Densest packings on the centred rectangular lattice that avoid given separations

The infinite centred rectangular lattice consists of the integer points (x, y) with x + y even, with metric R² = x² + 2y². Each site has an occupation n = 0 or 1. Pairs fall into symmetry classes, and no two particles may form a pair of an excluded class.

class | R² | example | pairs per site
1 | 3 | (0,0) to (1,1) | 2
6 | 16 | (0,0) to (4,0) | 1
7 | 19 | (0,0) to (1,3) | 2
9 | 27 | (0,0) to (3,3) | 2

Bound the greatest density θ of this hard-core gas, over all configurations, when the excluded classes are {1, 6}, {1, 6, 7} or {1, 6, 7, 9}.

An inequality that holds in every state of a small cluster can be averaged over all the cluster's symmetry images. That makes it a linear constraint on θ = ⟨n⟩ and on each class's P = ⟨nᵢnⱼ⟩ in any configuration, periodic or not. Below, a, b, c, … are the values on a cluster's sites, in order, and brackets give the classes of their pairs.

Excluding {1, 6}.
On the pair a (0,0), b (1,1) [excluded], ⟨(1−a)(1−b)⟩ = 1 − 2θ ≥ 0. Hence θ ≤ 1/2.
On the 5-site cluster a (0,0), b (−1,1), c (−2,0), d (2,0), e (1,1) [ab, bc, cd, de, ea excluded], one of a ≠ b, b ≠ c, c ≠ d, d ≠ e, e ≠ a must fail. Their failure rates obey 5(1 − 2θ) ≥ 1, or 2 − 5θ ≥ 0. Hence θ ≤ 2/5.
With particles only where x ≡ 0, 2 mod 5 (5-site cell), θ = 2/5 is attained.

Excluding {1, 6, 7}. The bound θ ≤ 2/5 still holds.
With the same packing, θ = 2/5 is attained.

Excluding {1, 6, 7, 9}.
On (0,0), (4,0), (1,3) [all pairs excluded], only one particle fits, so 1 − 3θ ≥ 0. Hence θ ≤ 1/3.
On a (0,0), b (2,0), c (−1,3), d (3,3) [ac, ad, bc, bd, cd excluded; ab in a further class 2, with R² = 4], the integer N = a+b+c+d has ⟨N⟩ = 4θ and ⟨N²⟩ = 4θ + 2P₂, so (N−1)(N−2) ≥ 0 gives 1 − 4θ + P₂ ≥ 0. On a (−2,0), b (0,0), c (2,0), d (−1,3), e (1,3) [ac, ad, ae, bd, be, cd, ce excluded; ab, bc, de in 2], N = 2a−b+2c+d+e has ⟨N⟩ = 5θ and ⟨N²⟩ = 11θ − 6P₂, so (N−1)(N−2) ≥ 0 gives 1 − 2θ − 3P₂ ≥ 0. Adding these two with weights 3 and 1 cancels P₂ and leaves 4 − 14θ ≥ 0, or 2 − 7θ ≥ 0. Hence θ ≤ 2/7.
With particles only where x ≡ 0, 2 mod 7 (7-site cell), θ = 2/7 is attained.

excluded classes | sites in the largest cluster that the bound uses | upper bound | packing's density | gap relative to that density
{1, 6} | 5 | 2/5 | 2/5 | 0
{1, 6, 7} | 5 | 2/5 | 2/5 | 0
{1, 6, 7, 9} | 5 | 2/7 | 2/7 | 0